BH₃⁷⁺ as an irregular cluster: a lower bound from the local energy, built term by term

An electron moves around these fixed nuclei, with positions (x, y, z) in bohr:
  1: charge 5 at (0, 0, 0)
  2: charge 1 at (0.15, −0.11, 0.11)
  3: charge 1 at (−0.19, 0.06, 0.11)
  4: charge 1 at (−0.2, −0.23, 0.06)
E is the ground-state energy. In atomic units, without the constant repulsion between the nuclei, H = −∇²/2 + V, where V is the sum over the nuclei of −(charge)/(distance from the nucleus). Write Δ for ∇².
A variational calculation with many Gaussians gives E ≈ −22.940 (computed). The task is to prove a lower bound without a basis set.

Terms that are alike share a coefficient, and are written as sums:
  Σ is over all the nuclei
  Σ_A is over nucleus 1
  Σ_B is over nucleus 2
  Σ_C is over nucleus 3
  Σ_D is over nucleus 4
  Σ_K is over the pair (1, 2), 0.22 apart
  Σ_L is over the pair (1, 3), 0.23 apart
  Σ_M is over the pair (1, 4), 0.31 apart
  Σ_N is over the pair (3, 4), 0.29 apart
  Σ_O is over the pair (2, 4), 0.37 apart
  Σ_T is over the triple (1, 3, 4)
Inside a sum, a, b and d are the electron's distances from the first, second and third nucleus. So |∇a| = 1 and Δa = 2/a, and c = ∇a·∇b is the cosine of the angle between the directions to the two nuclei. Also r² = x² + y² + z².

The local energy of φ = exp(−S) is
  W = Hφ/φ = V + ΔS/2 − |∇S|²/2.
For any state ψ, integration by parts gives ⟨ψ|H − W|ψ⟩ = ∫|∇ψ − ψ∇φ/φ|²/2 ≥ 0, so E ≥ inf W (Barta's inequality). Here S must be finite inside the region. It may have cusps, but no kink across a surface, which would add a delta function to W. W is concave in the coefficients of S, so optimizing them is a convex problem with one constraint for each configuration, and only a few constraints are active. Adding a multiple of f to S changes W at the rate Δf/2 − ∇S·∇f. It can raise the best bound by at most its coefficient times the sum of these rates, weighted by the active constraints' Lagrange multipliers. Limits are for ε → 0⁺. Where W diverges, the constraint is that its leading coefficient is not negative, and the rates are those of that coefficient. The rates use the printed coefficients. Multipliers and optimized values are only computed. The multipliers add up to 1, apart from those where W diverges, and negligible ones are left out. “Proved” means that W ≥ the bound was verified for all configurations by interval arithmetic on boxes, with 1/r as a coordinate far away, and with each pole bounded through its coefficient. Proved bounds are rounded down, and the gaps and their percentages come from the bounds and E as printed.

Start with S = α Σ_A(a) + β Σ_B(a) + γ Σ_C(a) + δ Σ_D(a), a product of orbitals on all the nuclei. W's poles at the nuclei must not be negative, so α ≥ 5, β ≥ 1, γ ≥ 1 and δ ≥ 1. But far away all the ∇a are parallel, so |∇S|² tends to at least 64, and the best bound is only −32. S needs each cusp only near its own nucleus.

Each new term comes from a scan of simple ones, with additive constants sized from the variational calculation. Every candidate in turn is added, with all the coefficients roughly optimized, and one is picked by how close its bound comes to the computed E, with a penalty for a long formula. The other candidates shown are sampled afterwards, favouring those that gain, but leaving out any that beat it or nearly tie. Pairs of the candidates shown are tried too, though some may be skipped. A pair is kept only if it looks clearly better than those tried that include the term picked and have no tiny coefficient. The search also tries dropping a term that it added earlier, or changing any additive constant in it. These tries are reported only when they are adopted.

Round 1. About 420 candidates are tried for a term ηf, including these:
  f = ln(10 Σ_A(exp(−4a)) + Σ_B(exp(−4a)) + Σ_C(exp(−4a)) + Σ_D(exp(−4a))).
  f = ln(Σ(1/(0.1 + a²))), for which, with m for the sum, ∇m = Σ((−2a/(0.1 + a²)²)∇a), Δm = Σ(8a²/(0.1 + a²)³ − 6/(0.1 + a²)²) and Δf = Δm/m − |∇m|²/m².
  f = ln(Σ(exp(−4a))), for which, with m for the sum, ∇m = Σ((−4 exp(−4a))∇a), Δm = Σ((16 − 8/a) exp(−4a)) and Δf = Δm/m − |∇m|²/m².
  f = ln(Σ(1/(0.3 + a²))), for which, with m for the sum, ∇m = Σ((−2a/(0.3 + a²)²)∇a), Δm = Σ(8a²/(0.3 + a²)³ − 6/(0.3 + a²)²) and Δf = Δm/m − |∇m|²/m².
With all the coefficients optimized again:
  f | best η | bound
  ln(10 Σ_A(exp(−4a)) + Σ_B(exp(−4a)) + Σ_C(exp(−4a)) + Σ_D(exp(−4a))) | −1.1 | −23.5
  ln(Σ(1/(0.1 + a²))) | no gain (meaning under about 1% of what is left to gain)
  ln(Σ(exp(−4a))) | −0.44 | −24.1
  ln(Σ(1/(0.3 + a²))) | no gain
Keep ln(10 Σ_A(exp(−4a)) + Σ_B(exp(−4a)) + Σ_C(exp(−4a)) + Σ_D(exp(−4a))), so that S = α Σ_A(a) + β Σ_B(a) + γ Σ_C(a) + δ Σ_D(a) + η ln(10 Σ_A(exp(−4a)) + Σ_B(exp(−4a)) + Σ_C(exp(−4a)) + Σ_D(exp(−4a))).
With η = −1.1, δ = 0.2, γ = 0.3, β = 0.3 and α = 1.16, E ≥ −23.52 is proved, which leaves a gap of 0.58 to the computed E.
At the optimum, the active constraints are:
  (1) (−0.235, −0.005, −0.03), 0.16 from nucleus 3: multiplier 0.42
  (2) (0.06, 0.05, −0.09), 0.12 from nucleus 1: multiplier 0.31
  (3) (0.16, −0.13, −0.02), 0.13 from nucleus 2: multiplier 0.27

Round 2. About 380 candidates are tried for a term ζf, including these:
  f = ln(Σ(1/(0.3 + a²))).
  f = y²/√(0.05 + r²), Δf = −7y²/((0.05 + r²)√(0.05 + r²)) + 3r²y²/((0.05 + r²)²√(0.05 + r²)) + 2/√(0.05 + r²).
  f = Σ_N(ln(a + b)), Δf = Σ_N(2/(a(a + b)) + 2/(b(a + b)) − 2(1 + c)/(a + b)²).
  f = y²/√(0.2 + r²), Δf = −7y²/((0.2 + r²)√(0.2 + r²)) + 3r²y²/((0.2 + r²)²√(0.2 + r²)) + 2/√(0.2 + r²).
  f = xyz/(0.02 + r²)², Δf = 24r²xyz/(0.02 + r²)⁴ − 36xyz/(0.02 + r²)³.
With all the coefficients optimized again:
  f | rates at (1), (2), (3) | weighted sum | best ζ | bound
  ln(Σ(1/(0.3 + a²))) | −1.8, 0.0034, −0.93 | −1.0 | −0.30 | −23.23
  y²/√(0.05 + r²) | 3.1, 2.5, −0.44 | 2.0 | no gain
  Σ_N(ln(a + b)) | 8.8, −9.9, −8.1 | −1.6 | no gain
  y²/√(0.2 + r²) | 2.0, 1.5, 0.046 | 1.3 | 0.012 | −23.50
  xyz/(0.02 + r²)² | 0.54, 100, −22 | 25 | 0.00042 | −23.50
Keep ln(Σ(1/(0.3 + a²))), so that S = α Σ_A(a) + β Σ_B(a) + γ Σ_C(a) + δ Σ_D(a) + η ln(10 Σ_A(exp(−4a)) + Σ_B(exp(−4a)) + Σ_C(exp(−4a)) + Σ_D(exp(−4a))) + ζ ln(Σ(1/(0.3 + a²))).
With ζ = −0.3, η = −1.2, δ = 0.07, γ = 0.174, β = 0.18 and α = 0.704, E ≥ −23.24 is proved, which leaves a gap of 0.30.
At the optimum, the active constraints are:
  (1) (−0.06, −0.1, −0.25), 0.28 from nucleus 1: multiplier 0.47
  (2) (−0.19, 0, 0.02), 0.11 from nucleus 3: multiplier 0.22
  (3) (0.03, 0.03, −0.07), 0.082 from nucleus 1: multiplier 0.17
  (4) (0.15, −0.1, 0.03), 0.081 from nucleus 2: multiplier 0.14

Round 3. About 370 candidates are tried for a term κf, including these:
  f = xy/(0.05 + r²), Δf = 8r²xy/(0.05 + r²)³ − 14xy/(0.05 + r²)².
  f = z/√(0.02 + r²), Δf = 3r²z/((0.02 + r²)²√(0.02 + r²)) − 5z/((0.02 + r²)√(0.02 + r²)).
  f = xyz/(0.02 + r²)².
  f = Σ_L((a − b)³), Δf = Σ_L(−6a²/b + 30a + 6b²/a − 30b − 12ac + 12bc).
  f = Σ_O((a − b)²/(a + b)²), Δf = Σ_O(4(a − b)/(a(a + b)²) − 4(a − b)/(b(a + b)²) + 4(1 − c)/(a + b)² − 4(a − b)²/(a(a + b)³) − 4(a − b)²/(b(a + b)³) + 12(1 + c)(a − b)²/(a + b)⁴).
  f = Σ_N(ln(a + b)).
With all the coefficients optimized again:
  f | rates at (1), (2), (3), (4) | weighted sum | best κ | bound
  xy/(0.05 + r²) | −2.1, 0.44, −3.9, 18 | 0.97 | no gain
  z/√(0.02 + r²) | 16, 0.59, 57, −0.84 | 17 | 0.0052 | −23.173
  xyz/(0.02 + r²)² | 12, 0.24, 63, 28 | 20 | 0.00068 | −23.220
  Σ_L((a − b)³) | −0.089, 0.36, 0.65, 0.26 | 0.18 | 0.13 | −23.220
  Σ_O((a − b)²/(a + b)²) | 1.3, −0.053, 3.0, −37 | −4.1 | −0.0020 | −23.222
  Σ_N(ln(a + b)) | −8.1, 34, −8.5, −7.2 | 1.2 | no gain
Keep z/√(0.02 + r²), so that S = α Σ_A(a) + β Σ_B(a) + γ Σ_C(a) + δ Σ_D(a) + η ln(10 Σ_A(exp(−4a)) + Σ_B(exp(−4a)) + Σ_C(exp(−4a)) + Σ_D(exp(−4a))) + ζ ln(Σ(1/(0.3 + a²))) + κz/√(0.02 + r²).
With κ = 0.005, ζ = −0.28, η = −1.16, δ = 0.084, γ = 0.2, β = 0.207 and α = 0.832, E ≥ −23.18 is proved, which leaves a gap of 0.24.
At the optimum, the active constraints are:
  (1) (−0.08, −0.07, 0.23), 0.21 from nucleus 3: multiplier 0.42
  (2) (−0.08, −0.12, −0.28), 0.31 from nucleus 1: multiplier 0.35
  (3) (0.018, 0.025, −0.025), 0.040 from nucleus 1: multiplier 0.09
  (4) (0.18, −0.07, 0.05), 0.078 from nucleus 2: multiplier 0.08
  (5) (−0.2, 0.08, 0.02), 0.093 from nucleus 3: multiplier 0.06

Round 4. About 370 candidates are tried for a term νf, including these:
  f = Σ_T(abd/(a + b + d)³).
  f = ln(Σ_A(exp(−4a)) + Σ_B(exp(−4a)) + Σ_C(exp(−4a)) + 1.5 Σ_D(exp(−4a))).
  f = Σ_M(b/(0.5 + a)), Δf = Σ_M(2/(b(0.5 + a)) − 2b/(a(0.5 + a)²) − 2c/(0.5 + a)² + 2b/(0.5 + a)³).
  f = Σ_L(a/(0.5 + b)), Δf = Σ_L(2/(a(0.5 + b)) − 2a/(b(0.5 + b)²) − 2c/(0.5 + b)² + 2a/(0.5 + b)³).
  f = Σ_M(ln(0.05 + ab)), Δf = Σ_M(2a/(b(0.05 + ab)) + 2b/(a(0.05 + ab)) + 2c/(0.05 + ab) − a²/(0.05 + ab)² − b²/(0.05 + ab)² − 2abc/(0.05 + ab)²).
With all the coefficients optimized again:
  f | rates at (1), (2), (3), (4), (5) | weighted sum | best ν | bound
  Σ_T(abd/(a + b + d)³) | −0.40, −0.097, 3.6, −0.15, 0.35 | 0.13 | no gain
  ln(Σ_A(exp(−4a)) + Σ_B(exp(−4a)) + Σ_C(exp(−4a)) + 1.5 Σ_D(exp(−4a))) | 1.29, 12.0, −30.2, −14.2, −9.64 | 0.31 | no gain
  Σ_M(b/(0.5 + a)) | 3.3, −0.45, −28, −2.8, 1.4 | −1.4 | −0.051 | −23.125
  Σ_L(a/(0.5 + b)) | −3.3, −2.6, 25, −0.49, −5.9 | −0.44 | −0.075 | −23.152
  Σ_M(ln(0.05 + ab)) | −3.1, −13, 100, −7.8, −4.4 | 2.3 | 0.015 | −23.143
Keep Σ_M(b/(0.5 + a)), so that S = α Σ_A(a) + β Σ_B(a) + γ Σ_C(a) + δ Σ_D(a) + η ln(10 Σ_A(exp(−4a)) + Σ_B(exp(−4a)) + Σ_C(exp(−4a)) + Σ_D(exp(−4a))) + ζ ln(Σ(1/(0.3 + a²))) + κz/√(0.02 + r²) + ν Σ_M(b/(0.5 + a)).
With ν = −0.05, κ = 0.007, ζ = −0.25, η = −1.12, δ = 0.18, γ = 0.232, β = 0.24 and α = 0.913, E ≥ −23.132 is proved, which leaves a gap of 0.19.
At the optimum, the active constraints are:
  (1) (0.03, 0.13, 0.25), 0.27 from nucleus 3: multiplier 0.36
  (2) (−0.04, 0, −0.28), 0.28 from nucleus 1: multiplier 0.18
  (3) (−0.13, −0.11, 0.05), 0.14 from nucleus 4: multiplier 0.17
  (4) (0.204, −0.047, 0.056), 0.099 from nucleus 2: multiplier 0.15
  (5) (−0.18, 0.13, 0.02), 0.11 from nucleus 3: multiplier 0.08
  (6) (0.01, 0.02, −0.03), 0.037 from nucleus 1: multiplier 0.06

Round 5. About 360 candidates are tried for a term τf, including these:
  f = Σ_K(ln(a² + b²)), Δf = Σ_K(12/(a² + b²) − 4a²/(a² + b²)² − 4b²/(a² + b²)² − 8abc/(a² + b²)²).
  f = Σ_K((a − b)²), Δf = Σ_K(12 − 4a/b − 4b/a − 4c).
  f = z²/(0.2 + r²), Δf = 2/(0.2 + r²) − 14z²/(0.2 + r²)² + 8r²z²/(0.2 + r²)³.
  f = Σ_L(a/(0.5 + b)).
One more from the sample is left out, because its weighted sum of rates is unreliable.
With all the coefficients optimized again:
  f | rates at (1), (2), (3), (4), (5), (6) | weighted sum | best τ | bound
  Σ_K(ln(a² + b²)) | −20, −22, −4.7, 13, −20, 27 | −10 | −0.0029 | −23.105
  Σ_K((a − b)²) | 0.59, −0.11, 0.53, −0.50, −0.73, −7.3 | −0.29 | −0.023 | −23.121
  z²/(0.2 + r²) | −7.2, −11, 3.7, 3.5, 4.0, 3.4 | −2.9 | no gain
  Σ_L(a/(0.5 + b)) | −3.4, −2.5, 0.19, −1.1, −5.0, 27 | −0.59 | −0.059 | −23.114
Keep Σ_K(ln(a² + b²)), so that S = α Σ_A(a) + β Σ_B(a) + γ Σ_C(a) + δ Σ_D(a) + η ln(10 Σ_A(exp(−4a)) + Σ_B(exp(−4a)) + Σ_C(exp(−4a)) + Σ_D(exp(−4a))) + ζ ln(Σ(1/(0.3 + a²))) + κz/√(0.02 + r²) + ν Σ_M(b/(0.5 + a)) + τ Σ_K(ln(a² + b²)).
With τ = −0.003, ν = −0.06, κ = 0.009, ζ = −0.22, η = −1.08, δ = 0.209, γ = 0.263, β = 0.279 and α = 1.046, E ≥ −23.113 is proved, which leaves a gap of 0.17.
At the optimum, the active constraints are:
  (1) (0.143, 0.016, 0.082), 0.13 from nucleus 2: multiplier 0.24
  (2) (−0.21, 0.15, 0.02), 0.13 from nucleus 3: multiplier 0.19
  (3) (−0.14, 0.05, −0.27), 0.31 from nucleus 1: multiplier 0.19
  (4) (−0.11, −0.15, 0.04), 0.12 from nucleus 4: multiplier 0.17
  (5) (0.08, 0.27, 0.04), 0.28 from nucleus 1: multiplier 0.17
  (6) (0.014, 0.015, −0.024), 0.032 from nucleus 1: multiplier 0.04

Round 6. About 360 candidates are tried for a term ξf, including these:
  f = Σ_O(1/(a + b)), Δf = Σ_O(−2/(a(a + b)²) − 2/(b(a + b)²) + 4(1 + c)/(a + b)³).
  f = Σ_O(a/(0.2 + b)), Δf = Σ_O(2/(a(0.2 + b)) − 2a/(b(0.2 + b)²) − 2c/(0.2 + b)² + 2a/(0.2 + b)³).
  f = ln(0.7 Σ_A(exp(−4a)) + Σ_B(exp(−4a)) + Σ_C(exp(−4a)) + Σ_D(exp(−4a))).
  f = y/√(0.2 + r²), Δf = 3r²y/((0.2 + r²)²√(0.2 + r²)) − 5y/((0.2 + r²)√(0.2 + r²)).
  f = Σ_L(ln(a + b)), Δf = Σ_L(2/(a(a + b)) + 2/(b(a + b)) − 2(1 + c)/(a + b)²).
With all the coefficients optimized again:
  f | rates at (1), (2), (3), (4), (5), (6) | weighted sum | best ξ | bound
  Σ_O(1/(a + b)) | 2.2, 13, 11, −79, 11, 13 | −6.0 | no gain
  Σ_O(a/(0.2 + b)) | 12, −3.6, −3.0, −15, −1.1, 5.6 | −0.89 | no gain
  ln(0.7 Σ_A(exp(−4a)) + Σ_B(exp(−4a)) + Σ_C(exp(−4a)) + Σ_D(exp(−4a))) | −6.5, −1.6, 13, −14, 12, −36 | −1.2 | −0.013 | −23.097
  y/√(0.2 + r²) | −2.9, −8.4, −2.3, 9.6, −12, −6.6 | −3.4 | −0.0061 | −23.094
  Σ_L(ln(a + b)) | −8.7, −4.1, −12, −1.7, −12, 71 | −4.6 | −0.012 | −23.071
Keep Σ_L(ln(a + b)), so that S = α Σ_A(a) + β Σ_B(a) + γ Σ_C(a) + δ Σ_D(a) + η ln(10 Σ_A(exp(−4a)) + Σ_B(exp(−4a)) + Σ_C(exp(−4a)) + Σ_D(exp(−4a))) + ζ ln(Σ(1/(0.3 + a²))) + κz/√(0.02 + r²) + ν Σ_M(b/(0.5 + a)) + τ Σ_K(ln(a² + b²)) + ξ Σ_L(ln(a + b)).
With ξ = −0.012, τ = −0.004, ν = −0.06, κ = 0.009, ζ = −0.17, η = −1.07, δ = 0.223, γ = 0.304, β = 0.304 and α = 1.129, E ≥ −23.078 is proved, which leaves a gap of 0.14.

In all, S = 1.129 Σ_A(a) + 0.304 Σ_B(a) + 0.304 Σ_C(a) + 0.223 Σ_D(a) − 1.07 ln(10 Σ_A(exp(−4a)) + Σ_B(exp(−4a)) + Σ_C(exp(−4a)) + Σ_D(exp(−4a))) − 0.17 ln(Σ(1/(0.3 + a²))) + 0.009z/√(0.02 + r²) − 0.06 Σ_M(b/(0.5 + a)) − 0.004 Σ_K(ln(a² + b²)) − 0.012 Σ_L(ln(a + b))
gives E ≥ −23.078. The gap is 0.60% of the binding energy, −E.